Raising a lower bound a few operators at a time: one C–S σ bond and three lone pairs of dimethyl sulfone with its S–C3 bond stretched to 3.00 Å

Dimethyl sulfone (C₂H₆O₂S, SMILES CS(C)(=O)=O, with its heavy atoms numbered from the left), with its S–C3 bond stretched from 1.81 to 3.00 Å. We keep 8 electrons in 5 atom-centred combinations of RHF/6-31G orbitals, and freeze the other 42. They are 1 = sp(S→C3), 2 = p(C3→S), 3 = p(O4), 4 = p′(O4), 5 = p(O5).

Let a_p and b_p remove an up and a down electron from orbital p, and E_pq = a_p†a_q + b_p†b_q. Then H = Σ h_pq E_pq + ½ Σ (pq|rs) (E_pq E_rs − δ_qr E_ps) is defined by these rounded integrals, with h_pq = h_qp and (pq|rs) = (qp|rs) = (rs|pq). Any others are set to zero. That can drop small repulsion integrals, apart from their mean field, which we add to h. With that and the rounding, this H is only a model of the active space. Energies are in millihartree.
h11 = −2937, h22 = −1763, h33 = −3377, h44 = −3384, h55 = −2553, h12 = −102, h13 = 22, h14 = 93, h15 = 86, h23 = 10, h24 = −28, h25 = −37, h34 = −10, h35 = −15, h45 = −1
(11|11) = 627, (11|22) = 262, (11|33) = 294, (11|44) = 292, (11|55) = 292, (22|22) = 508, (22|33) = 176, (22|44) = 179, (22|55) = 179, (33|33) = 708, (33|44) = 653, (33|55) = 220, (44|44) = 740, (44|55) = 214, (55|55) = 740
(12|12) = 5, (13|13) = 3, (14|14) = 3, (15|15) = 3, (24|24) = 2, (25|25) = 2, (34|34) = 35
(11|14) = 2, (11|15) = 2, (11|23) = −2, (11|24) = 3, (11|25) = 3, (22|12) = −6, (22|14) = 4, (22|15) = 4, (22|24) = −8, (22|25) = −8, (33|12) = −7, (33|13) = −7, (33|14) = −2, (33|15) = 2, (33|24) = −4, (33|35) = 2, (44|12) = −8, (44|13) = −6, (44|14) = −2, (44|15) = 2, (44|24) = −5, (44|35) = 2, (55|12) = −7, (55|13) = 6, (55|14) = 2, (55|15) = −2, (55|23) = −2, (55|25) = −5, (55|34) = 5, (55|35) = 3

E₀ is the lowest energy of this finite-basis H for N↑ = 4 up and N↓ = 4 down electrons. Write u_p = a_p†a_p and d_p = b_p†b_p for the occupations. ⟨H⟩ is linear in the moments, the expectation values of normal-ordered products, which make up the reduced density matrices (RDMs). As H is real, we can take the state to be real, so that a product and its adjoint have the same moment. We also average every state over exchanging up and down, so that ⟨d1⟩ = ⟨u1⟩ and so on. Minimizing ⟨H⟩ over all values of the moments that meet a chosen set of necessary conditions is a semidefinite program, and gives a lower bound (the variational 2-RDM method, or bootstrap).

The N-representability conditions that we impose are:
- Sum rules: ⟨(N↑ − 4)X⟩ = ⟨(N↓ − 4)X⟩ = 0, where X is 1, a_p†a_q or b_p†b_q.
- Box bounds: a product of occupations has a moment between 0 and 1, and any other moment is within ±0.5.
- ⟨A†A⟩ ≥ 0 for each single operator A that is a product of one or two creators or annihilators.
- The square O†O has ⟨O†O⟩ ≥ 0 for every real combination O of the operators in a chosen basis, so that their moment matrix ⟨A†B⟩ is positive semidefinite. It has a block for each way of changing N↑ and N↓, up to exchanging them: a†a (with b†b and 1), a†b, aa, ba, a†a†, a†b†, a and a†. Complete blocks give the P (pair), Q (hole pair) and G (particle–hole) conditions. With only two holes, Q alone would already be exact.

This H is small enough to diagonalize, so we do that first. To make a trial state, we take the main kets of the exact lowest state, and optimize and round their amplitudes. This trial state, which we don't normalize, gives an upper bound. In its kets, pq creates the singlet pair a_p†b_q† + a_q†b_p†, and pp creates a_p†b_p†.
ψ = 200|11 33 44 55⟩ + 145|12 33 44 55⟩ + 99|11 25 33 44⟩ + 97|11 24 33 55⟩ + 51|22 33 44 55⟩ − 39|15 22 33 44⟩ − 38|14 22 33 55⟩ − 24|11 22 33 45⟩ + 13|11 22 33 44⟩ + 12|11 22 33 55⟩ + 4|11 23 44 55⟩
Its energy is U ≈ −14194.742, and its correlation energy, counted from the determinant of its most occupied natural orbitals, is 21. The orbitals hold 1.59, 0.77, 2.00, 1.82 and 1.82 electrons. By the gap we mean U minus the lower bound, and by a gain or loss a rise or fall of the lower bound. We also solve with complete blocks beforehand, and use that bound and E₀ to judge our progress and decide when to stop.

We start with these operators in the basis:
Complete blocks: a†a, a†a†
The bound is then −14200.60.

At each step we look for single operators or small groups that would rule out the current minimizer, and shortlist them, mainly by cheap estimates that use ψ. We try each candidate by solving again, and keep the one that raises the bound most per operator. Those that we show or work through are picked afterwards: the winner, and a sample that favours large gains and violations. Choices are made before rounding, and ties or very near ties are broken arbitrarily. Gains, losses and computed bounds follow from the rounded gaps, so a very small gain or loss shows as zero. Moments, matrix entries, weights and other diagnostics are each rounded from unrounded values, so they can disagree in the last digits, or show as zero when small. Numbers are computed in floating point unless they are called proved. Proved bounds are rounded outwards, and the windows between them come from the printed numbers, as do percentages. By the minimizer we mean the optimal moments, taken near their analytic centre if they aren't unique.

The dual solution is a certificate: it writes ⟨H⟩ as the bound plus nonnegative terms, such as weighted squares. A term's slack is its value in ψ, so the slacks add up to the gap and show where the bound, or ψ, falls short. In a tight certificate, an operator's square can therefore have a large weight only if the operator nearly annihilates ψ. A certificate's split into squares isn't unique, so squares that we quote in different places can come from different splits. If a square averages to −v at the minimizer, forcing it up to zero should raise the bound by about kv²/2, where k is its stiffness. A new operator often gains more than that, since it allows other squares too. One extra solve gives the stiffness of every square: 1/k = gᵀ(∇²Φ)⁻¹g, where g is the gradient of that average with respect to the independent moments, and Φ = −μ Σ log det is the interior-point solver's barrier, summed over the blocks and scalar inequalities, at the central path's point with μ = gap/200.

Step 1. The gap is 5.86. We try 12 candidates, and show 7.
Terms with most slack, taking at most one from each block: the square of u2 + d2 − 0.71 u1 + 1.45 + … with weight 82 has 2.9; the square of a5†b5† with weight 510 has 0.7.
The off-diagonal moments that lower the minimizer's energy most, relative to ψ, are ⟨a1†b1†b2a2⟩ = 0.03 (0.08 in ψ; coefficient 10 in ⟨H⟩, counting every term with this moment), ⟨d2a2†a4⟩ = 0.080 (0.069 in ψ; coefficient −32 in ⟨H⟩) and ⟨d2a2†a5⟩ = 0.081 (0.071 in ψ; coefficient −32 in ⟨H⟩).
add | lowest eigenvector of the enlarged matrix | eigenvalue −v | eigenvector's square in ψ | k | kv²/2 | gain
a1†b2, a2†b1, a2†b2 | 0.9 a1†b2 + 0.4 a2†b2 − 0.1 a2†b1 | −0.013 | 0.0041 | 26000 | 2.2 | 2.57
a1†b2, a2†b2 | 0.9 a1†b2 + 0.3 a2†b2 | −0.0079 | 0.00019 | 100000 | 3.1 | 2.38
a1†b1†, a1†b2† | a1†b1† + 0.3 a1†b2† | −0.011 | 0.0003 | 36000 | 2.2 | 1.93
a1†b1†, a1†b2†, a2†b2† | 0.8 a1†b1† + 0.6 a1†b2† + 0.3 a2†b2† | −0.022 | 0.0028 | 9700 | 2.3 | 3.26
a1†b1†, a2†b1† | a1†b1† + 0.3 a2†b1† | −0.011 | 0.0003 | 36000 | 2.2 | 1.93
a1†b1†, a2†b1†, a2†b2† | 0.8 a1†b1† + 0.6 a2†b1† + 0.3 a2†b2† | −0.022 | 0.0028 | 9700 | 2.3 | 3.26
a1†b1†, a2†b4† | 0.9 a1†b1† + 0.4 a2†b4† | −0.0085 | 0.00063 | 47000 | 1.7 | 1.42
We keep a1†b2 and a2†b2. The operator a2†b2 + 1.8 a1†b2 puts an electron into the bonding combination of p(C3→S) and sp(S→C3), φ2 + 1.8φ1 (where φ_p is orbital p), which already holds 0.99 up electrons. So its square averages to only 0.034 in ψ, against 0.31 for a2†b2 alone. The new certificate has a2†b2 in the square of a1†b2 + 0.38 a2†b2, with weight 334.

Step 2. The gap is 3.48. We try 28 candidates, and show 9.
Slack in each block or other part of the certificate, leaving out any that rounds to zero: single operators 1.22, a†a 2.21, a†b 0.05.
(a) The minimizer has ⟨u1d2⟩ = 0.352 (0.342 in ψ). For A = a1†b2, B = a2†b2 and C = a2†b1,
⟨A†A⟩ = ⟨u2⟩ − ⟨u1d2⟩ = 0.0443
⟨A†B⟩ = −⟨d2a1†a2⟩ = −0.1175, ⟨B†B⟩ = ⟨u2⟩ − ⟨u2d2⟩ = 0.3120
⟨A†C⟩ = −⟨a1†b1†b2a2⟩ = −0.0642, ⟨B†C⟩ = ⟨a1†a2⟩ − ⟨d2a1†a2⟩ = 0.215, ⟨C†C⟩ = ⟨u1⟩ − ⟨u1d2⟩ = 0.45
So O = A + 0.4B − 0.06C has ⟨O†O⟩ = −0.00078, against 0.00075 in ψ.
Adding a2†b1 would give the enlarged matrix the lowest eigenvalue −0.00080, whose eigenvector's square has stiffness 360000, which suggests a gain of 0.12. It gains 0.19.
(b) The minimizer has ⟨u5d5⟩ = 0.805 (0.816 in ψ). For A = a5†b5† and B = a2†b5†,
⟨A†A⟩ = 1 − 2⟨u5⟩ + ⟨u5d5⟩ = 0
⟨A†B⟩ = −⟨a2†a5⟩ + ⟨d5a2†a5⟩ = −0.016, ⟨B†B⟩ = 1 − ⟨u2⟩ − ⟨u5⟩ + ⟨u2d5⟩ = 0.08
So O = A + 0.2B has ⟨O†O⟩ = −0.0032, against 0.00035 in ψ.
Adding a2†b5† and a5†b5† would give eigenvalue −0.0032 and stiffness 110000, so we expect 0.56. They gain 1.08.
(c) The minimizer has ⟨u2d5⟩ = 0.3759 (0.368 in ψ), ⟨d2a2†a5⟩ = 0.0805 (0.071 in ψ; coefficient −32 in ⟨H⟩), ⟨u2⟩ = 0.3959 and ⟨u2d2⟩ = 0.084. For O = a5†b2 + 0.26 a2†b2,
⟨O†O⟩ = [⟨u2⟩ − ⟨u2d5⟩] + 0.0676[⟨u2⟩ − ⟨u2d2⟩] − 0.52⟨d2a2†a5⟩ = 0.02000 + 0.02108 − 0.04186 = −0.00078, against 0.0013 in ψ.
Adding a5†b2 would give eigenvalue −0.00081 and stiffness 50000, so we expect 0.02. It gains 0.02.
Gains from other candidates: a1†b1 → 0.06; a1†b4 → 0.05; a4†b2 and a5†b1 → 0.08; a1†b1†, a1†b2† and a5†b5† → 1.44; a2†b1† and a5†b5† → 1.04; a5†b2† and a5†b5† → 1.08.
We keep a2†b5† and a5†b5†. To see why a5†b5† and a2†b5† go together, note that a5†b5†|11 22 33 44⟩ = −a2†b5†|11 25 33 44⟩. These kets have amplitudes 13 and 99 in ψ, so they cancel in a5†b5† + 0.13 a2†b5†. Its square averages to less than 0.000001 in ψ, against 0.0013 for a5†b5† alone. The new certificate has a2†b5† in the square of a5†b5† + 0.12 a2†b5†, with weight 733.

Step 3. The gap is 2.396. We try 30 candidates.
Terms with most slack: the square of u2 + d2 + 0.58 u1 − 0.86 + … with weight 96 has 1.0; the square of a4†b4† with weight 533 has 0.6.
Off the diagonal, the energy is lowered most by ⟨a1†a4⟩ = −0.140 (−0.133 in ψ; coefficient 372 in ⟨H⟩), ⟨a2†a4⟩ = 0.230 (0.218 in ψ; coefficient −112 in ⟨H⟩) and ⟨d2a2†a4⟩ = 0.080 (0.069 in ψ; coefficient −32 in ⟨H⟩).
As a check, we then solve for each operator not yet in block a†b†, with these gains: a1†b1† → 0.408; a1†b2† → 0.084; a1†b3† → 0.000; a1†b4† → 0.035; a1†b5† → 0.170; a2†b1† → 0.082; a2†b2† → 0.067; a2†b3† → 0.000; a2†b4† → 0.068; a3†b1† → 0.000; a3†b2† → 0.001; a3†b3† → 0.049; a3†b4† → 0.008; a3†b5† → 0.001; a4†b1† → 0.041; a4†b2† → 0.074; a4†b3† → 0.006; a4†b4† → 0.973; a4†b5† → 0.117; a5†b1† → 0.147; a5†b2† → 0.014; a5†b3† → 0.002; a5†b4† → 0.220.
The best of these is also the best of our candidates. We keep a4†b4†, which puts a pair into p′(O4). Note that a4†b4†|11 22 33 55⟩ = −a2†b5†|11 25 33 44⟩. These kets have amplitudes 12 and 99 in ψ, so they cancel in a4†b4† + 0.12 a2†b5†. Its square averages to less than 0.000001 in ψ, against 0.0011 for a4†b4† alone. The new certificate has a4†b4† in the square of a4†b4† + 0.1 a2†b5† + 0.03 a5†b5†, with weight 689.

Step 4. The gap is 1.423. We try 31 candidates, and show 9.
(a) The minimizer has ⟨u1d2⟩ = 0.348 (0.342 in ψ). For A = a1†b2, B = a2†b2 and C = a2†b1,
⟨A†A⟩ = ⟨u2⟩ − ⟨u1d2⟩ = 0.0427
⟨A†B⟩ = −⟨d2a1†a2⟩ = −0.1156, ⟨B†B⟩ = ⟨u2⟩ − ⟨u2d2⟩ = 0.3128
⟨A†C⟩ = −⟨a1†b1†b2a2⟩ = −0.065, ⟨B†C⟩ = ⟨a1†a2⟩ − ⟨d2a1†a2⟩ = 0.219, ⟨C†C⟩ = ⟨u1⟩ − ⟨u1d2⟩ = 0.45
So O = A + 0.4B − 0.05C has ⟨O†O⟩ = −0.00087, against 0.00046 in ψ.
Adding a2†b1 would give eigenvalue −0.00068 and stiffness 580000, so we expect 0.13. It gains 0.172.
(b) The minimizer has ⟨u4d5⟩ = 0.816 (0.823 in ψ). For A = a5†b4† and B = a2†b5†,
⟨A†A⟩ = 1 − ⟨u4⟩ − ⟨u5⟩ + ⟨u4d5⟩ = 0.0015
⟨A†B⟩ = ⟨a2†b5†b4a5⟩ = −0.0177, ⟨B†B⟩ = 1 − ⟨u2⟩ − ⟨u5⟩ + ⟨u2d5⟩ = 0.075
So O = A + 0.2B has ⟨O†O⟩ = −0.0026, against 0.00014 in ψ.
Adding a5†b4† would give eigenvalue −0.0026 and stiffness 91000, so we expect 0.31. It gains 0.465.
(c) The minimizer has ⟨u1d1⟩ = 0.603 (0.612 in ψ). For A = a1†b1† and B = a2†b1†,
⟨A†A⟩ = 1 − 2⟨u1⟩ + ⟨u1d1⟩ = 0.0122
⟨A†B⟩ = −⟨a1†a2⟩ + ⟨d1a1†a2⟩ = −0.056, ⟨B†B⟩ = 1 − ⟨u1⟩ − ⟨u2⟩ + ⟨u1d2⟩ = 0.16
So O = A + 0.3B has ⟨O†O⟩ = −0.0070, against 0.00043 in ψ.
Adding a1†b1† and a2†b1† would give eigenvalue −0.0086 and stiffness 14000, so we expect 0.52. They gain 0.652, and separately they gain 0.248 and 0.198.
Gains from other candidates: a5†b1 → 0.040; a1†b1† → 0.248; a1†b1†, a1†b2† and a2†b2† → 0.853; a1†b4† → 0.242; a4†b5† → 0.456; a4†b5† and a5†b4† → 0.525.
We keep a5†b4†, which puts a pair into p′(O4) and p(O5). Note that a5†b4†|11 22 33 45⟩ = a2†b5†|11 25 33 44⟩. These kets have amplitudes −24 and 99 in ψ, so they cancel in a5†b4† + 0.24 a2†b5†. Its square averages to less than 0.000001 in ψ, against 0.0044 for a5†b4† alone. The new certificate has a5†b4† in the square of a5†b4† + 0.19 a2†b5† − 0.15 a4†b4† − 0.15 a5†b5†, with weight 375.

Step 5. The gap is 0.958. We try 30 candidates, and show 10.
Slack by part: a†a 0.89, a†b 0.05, a†b† 0.02.
(a) The minimizer has ⟨u4d5⟩ = 0.819 (0.823 in ψ) and ⟨u4d4⟩ = 0.818 (0.824 in ψ). For A = a5†b4†, B = a4†b4† and C = a1†b2†,
⟨A†A⟩ = 1 − ⟨u4⟩ − ⟨u5⟩ + ⟨u4d5⟩ = 0.0038
⟨A†B⟩ = −⟨a4†a5⟩ + ⟨d4a4†a5⟩ = 0.0019, ⟨B†B⟩ = 1 − 2⟨u4⟩ + ⟨u4d4⟩ = 0.0010
⟨A†C⟩ = ⟨a1†b2†b4a5⟩ = −0.0283, ⟨B†C⟩ = ⟨a1†b2†b4a4⟩ = −0.0155, ⟨C†C⟩ = 1 − ⟨u1⟩ − ⟨u2⟩ + ⟨u1d2⟩ = 0.163
So O = A + 0.7B + 0.2C has ⟨O†O⟩ = −0.0022, against 0.00009 in ψ.
Adding a1†b2† would give eigenvalue −0.0026 and stiffness 61000, so we expect 0.21. It gains 0.489.
(b) The minimizer has ⟨a1†b1†b2a2⟩ = 0.066 (0.078 in ψ; coefficient 10 in ⟨H⟩) and ⟨u1d1⟩ = 0.603 (0.612 in ψ). For A = a1†b1†, B = a2†b1† and C = a2†b2†,
⟨A†A⟩ = 1 − 2⟨u1⟩ + ⟨u1d1⟩ = 0.014
⟨A†B⟩ = −⟨a1†a2⟩ + ⟨d1a1†a2⟩ = −0.057, ⟨B†B⟩ = 1 − ⟨u1⟩ − ⟨u2⟩ + ⟨u1d2⟩ = 0.163
⟨A†C⟩ = ⟨a1†b1†b2a2⟩ = 0.066, ⟨B†C⟩ = −⟨a1†a2⟩ + ⟨d2a1†a2⟩ = −0.220, ⟨C†C⟩ = 1 − 2⟨u2⟩ + ⟨u2d2⟩ = 0.30
So O = A + 0.8B + 0.4C has ⟨O†O⟩ = −0.013, against 0.0017 in ψ.
Adding a1†b1†, a2†b1† and a2†b2† would give eigenvalue −0.010 and stiffness 7800, so we expect 0.39. They gain 0.734, and separately they gain 0.183, 0.427 and 0.082.
Gains from other candidates: a2†b1 → 0.203; a1†b1† and a1†b2† → 0.607; a1†b1† and a2†b1† → 0.576; a1†b5† → 0.385; a2†b1† → 0.427; a4†b5† → 0.060; a5†b1† → 0.237; a5†b2† → 0.097.
We keep a1†b2†, which puts a pair into sp(S→C3) and p(C3→S). Note that a5†b4†|11 22 33 45⟩ = a1†b2†|12 33 44 55⟩. These kets have amplitudes −24 and 145 in ψ, so they cancel in a5†b4† + 0.17 a1†b2†. Its square averages to 0.000003 in ψ, against 0.0044 for a5†b4† alone. The new certificate has a1†b2† in the square of a4†b4† + 0.97 a5†b4† + 0.83 a5†b5† + 0.19 a1†b2† + …, with weight 262.

Step 6. The gap is 0.469. We try 30 candidates, and show 8.
Terms with most slack: the square of a1†a2 + b1†b2 + 0.84 u2 + 0.84 d2 + … with weight 66 has 0.21; the square of a1†b2 + 0.37 a2†b2 with weight 342 has 0.05.
The minimizer has ⟨u1d2⟩ = 0.3454 (0.3424 in ψ). For A = a1†b2, B = a2†b2 and C = a2†b1,
⟨A†A⟩ = ⟨u2⟩ − ⟨u1d2⟩ = 0.04272
⟨A†B⟩ = −⟨d2a1†a2⟩ = −0.11499, ⟨B†B⟩ = ⟨u2⟩ − ⟨u2d2⟩ = 0.3095
⟨A†C⟩ = −⟨a1†b1†b2a2⟩ = −0.0704, ⟨B†C⟩ = ⟨a1†a2⟩ − ⟨d2a1†a2⟩ = 0.221, ⟨C†C⟩ = ⟨u1⟩ − ⟨u1d2⟩ = 0.45
So O = A + 0.4B − 0.04C has ⟨O†O⟩ = −0.00047, against 0.00027 in ψ.
Adding a2†b1 would give eigenvalue −0.00039 and stiffness 930000, so we expect 0.071. It gains 0.104.
Other candidates:
add | eigenvector | −v | in ψ | k | kv²/2 | gain
a4†b1 | 0.9 a1†b2 + 0.4 a2†b2 + 0.07 a4†b1 | −0.00021 | 0.000049 | 1600000 | 0.035 | 0.053
a5†b4 | 0.9 a1†b2 + 0.3 a2†b2 − 0.04 a5†b4 | −0.00010 | 0.00012 | 4800000 | 0.024 | 0.028
a1†b1† | 0.8 a1†b1† + 0.4 a1†b2† + 0.3 a5†b5† + 0.3 a4†b4† + … | −0.0019 | 0.00004 | 30000 | 0.054 | 0.118
a1†b1†, a3†b3† | 0.6 a3†b3† + 0.6 a1†b1† + 0.3 a4†b4† + 0.3 a5†b5† + … | −0.0043 | 0.00015 | 9000 | 0.083 | 0.194
a1†b4†, a1†b5†, a2†b1† | 0.5 a1†b4† + 0.5 a1†b5† + 0.4 a1†b2† − 0.3 a5†b5† + … | −0.0017 | 0.00003 | 76000 | 0.11 | 0.189
a2†b2† | 0.5 a2†b2† + 0.5 a1†b2† + 0.4 a2†b5† + 0.4 a4†b4† + … | −0.0015 | <0.00001 | 25000 | 0.028 | 0.129
a3†b3† | 0.7 a3†b3† + 0.5 a4†b4† + 0.5 a5†b5† + 0.2 a5†b4† + … | −0.0026 | 0.00009 | 15000 | 0.051 | 0.078
We keep a2†b2†, which puts a pair into p(C3→S). The operator a2†b2† + 1.8 a1†b2† puts an electron into the bonding combination of p(C3→S) and sp(S→C3), φ2 + 1.8φ1, which already holds 0.99 up electrons. So its square averages to only 0.029 in ψ, against 0.31 for a2†b2† alone. The new certificate has a2†b2† in the square of a2†b2† + 0.95 a1†b2† + 0.56 a2†b5† − 0.27 a5†b4† + …, with weight 130, and its cross terms with a2†b2† supply −246 of the coefficient −408 of ⟨a1†a2⟩ in ⟨H⟩.

Step 7. The gap is 0.340. We try 30 candidates, and show 8.
Slack by part: a†a 0.256, a†b 0.083, a†b† 0.001.
(a) The minimizer has ⟨a1†b1†b3a3⟩ = −0.004 (0.000 in ψ; coefficient 6 in ⟨H⟩) and ⟨u1d1⟩ = 0.6091 (0.6124 in ψ). For A = a1†b1†, B = a3†b3† and C = a2†b1†,
⟨A†A⟩ = 1 − 2⟨u1⟩ + ⟨u1d1⟩ = 0.0180
⟨A†B⟩ = ⟨a1†b1†b3a3⟩ = −0.0038, ⟨B†B⟩ = 1 − 2⟨u3⟩ + ⟨u3d3⟩ = 0
⟨A†C⟩ = −⟨a1†a2⟩ + ⟨d1a1†a2⟩ = −0.055, ⟨B†C⟩ = ⟨a1†b2†b3a3⟩ = 0.004, ⟨C†C⟩ = 1 − ⟨u1⟩ − ⟨u2⟩ + ⟨u1d2⟩ = 0.162
So O = A + B + 0.3C has ⟨O†O⟩ = −0.0056, against 0.00043 in ψ.
Adding a1†b1†, a2†b1† and a3†b3† would give eigenvalue −0.0053 and stiffness 4300, so we expect 0.060. They gain 0.203, and separately they gain 0.086, 0.071 and 0.074.
(b) The minimizer has ⟨u1d2⟩ = 0.3445 (0.3424 in ψ). For A = a1†b2, B = a2†b2 and C = a2†b1,
⟨A†A⟩ = ⟨u2⟩ − ⟨u1d2⟩ = 0.04213
⟨A†B⟩ = −⟨d2a1†a2⟩ = −0.11407, ⟨B†B⟩ = ⟨u2⟩ − ⟨u2d2⟩ = 0.3089
⟨A†C⟩ = −⟨a1†b1†b2a2⟩ = −0.0729, ⟨B†C⟩ = ⟨a1†a2⟩ − ⟨d2a1†a2⟩ = 0.222, ⟨C†C⟩ = ⟨u1⟩ − ⟨u1d2⟩ = 0.45
So O = A + 0.4B − 0.03C has ⟨O†O⟩ = −0.00025, against 0.00017 in ψ.
Adding a2†b1 would give eigenvalue −0.00025 and stiffness 2100000, so we expect 0.066. It gains 0.123.
(c) The minimizer has ⟨d5a1†a5⟩ = −0.1308 (−0.1322 in ψ; coefficient −8 in ⟨H⟩). For A = a5†b5† and B = a1†b5†,
⟨A†A⟩ = 1 − 2⟨u5⟩ + ⟨u5d5⟩ = 0.00126
⟨A†B⟩ = −⟨a1†a5⟩ + ⟨d5a1†a5⟩ = 0.00455, ⟨B†B⟩ = 1 − ⟨u1⟩ − ⟨u5⟩ + ⟨u1d5⟩ = 0.0121
So O = A − 0.4B has ⟨O†O⟩ = −0.00044, against 0.000052 in ψ.
Adding a1†b5† would give eigenvalue −0.00093 and stiffness 97000, so we expect 0.042. It gains 0.057.
Gains from other candidates: a4†b1 → 0.111; a4†b4 → 0.042; a5†b5 → 0.052; a1†b4† → 0.050; a3†b3† → 0.074.
We keep a2†b1, which moves an electron from sp(S→C3) to p(C3→S) and flips its spin.

With 9 operators added, the bound is −14194.959 and the gap is 0.217. We stop here, because little is left to gain in this way.

To judge what completing one block would gain, we can add up kv²/2 over the negative eigenvectors that it would have at the last minimizer:
block | lowest eigenvalue | Σ kv²/2 | gain
a†b | −0.0016 | 0.073 | 0.144
aa | 0.0026 | 0 | 0.000
ba | −0.0019 | 0.014 | 0.030
a†b† | −0.0048 | 0.11 | 0.196
Completing every block, which gives all of P, Q and G, would leave a gap of 0.021. Adding the T1 and T2 conditions as well, ⟨O†O + OO†⟩ ≥ 0 for every cubic O, would leave 0.021.

To see which of the first 6 choices still matter, we take each out of the final basis in turn:
operators | gain when added | loss if removed now
a1†b2, a2†b2 | 2.38 | 1.597
a2†b5†, a5†b5† | 1.08 | 1.819
a4†b4† | 0.973 | 1.598
a5†b4† | 0.465 | 0.785
a1†b2† | 0.489 | 0.432
a2†b2† | 0.129 | 0.148

A cheaper search takes the candidate with the highest score per operator at each step, without trying the others. Let −v be the lowest eigenvalue that the candidate's block would have at the minimizer, and s the average in ψ of that eigenvector's square. From the same start, each score picks up to 9 operators, and stops sooner if it finds no candidate that fits. These are its picks, and the gap after each:
By the violation v: a1†b1†, a1†b2†, a2†b1† and a2†b2† → 2.377; a5†b5† → 1.505; a3†b3† → 1.442; a4†b4† → 0.618; a4†b5† → 0.351; a5†b1† → 0.147.
By the relative violation v/(v + s): a1†b3† and a3†b1† → 5.86; a3†b3† → 5.85; a3†b4† → 5.85; a3†b5† → 5.84; a4†b3† → 5.84; a5†b3† → 5.84; a2†b3† → 5.82; a4†b4† → 5.69.
By their product v²/(v + s): a1†b1†, a1†b2†, a2†b1† and a2†b2† → 2.377; a5†b5† → 1.505; a4†b4† → 0.703; a3†b3† → 0.618; a4†b5† → 0.351; a5†b1† → 0.147.
By the estimate kv²/2, capped at gap × v/(v + s): a1†b2 and a2†b2 → 3.48; a1†b2† and a5†b5† → 2.438; a1†b1† → 2.041; a4†b2 → 1.470; a1†b1 → 1.277; a4†b4† → 0.666; a1†b5† → 0.434.
The search above left 0.217 after 9 operators.

The sum-of-squares certificate for the conditions that we chose, rounded to rational numbers and verified in exact arithmetic, proves E₀ ≥ −14194.960. These are some of its main squares:
weight | operator | slack
760 | a1†b2 + 0.39 a2†b2 + … | 0.074
272 | a1†b2† + 0.86 a2†b2† + 0.27 a2†b5† | 0.0004
94 | a1†a2 − 0.48 a5†a2 + 0.47 u5 − 0.68 + … | 0.020
93 | b1†b2 − 0.48 d1 + 0.48 d5 − 0.61 + … | 0.017
71 | b4†b2 + 0.31 d2 − 0.28 a5†a4 − 0.27 b5†b1 + … | 0.008
67 | a4†a2 + 0.34 u2 − 0.28 b5†b4 − 0.27 a5†a1 + … | 0.006
Note that a1†b2|22 33 44 55⟩ = −a2†b2|12 33 44 55⟩. These kets have amplitudes 51 and 145 in ψ, so they cancel in a1†b2 + 0.35 a2†b2. Its square averages to 0.00029 in ψ, against 0.043 for a1†b2 alone.

With the trial state, we have proved −14194.960 ≤ E₀ ≤ −14194.742, a window of 0.218, or 1.0% of ψ's correlation energy. Our earlier diagonalization gave E₀ ≈ −14194.763, so the lower bound is off by 0.197 and the upper by 0.021.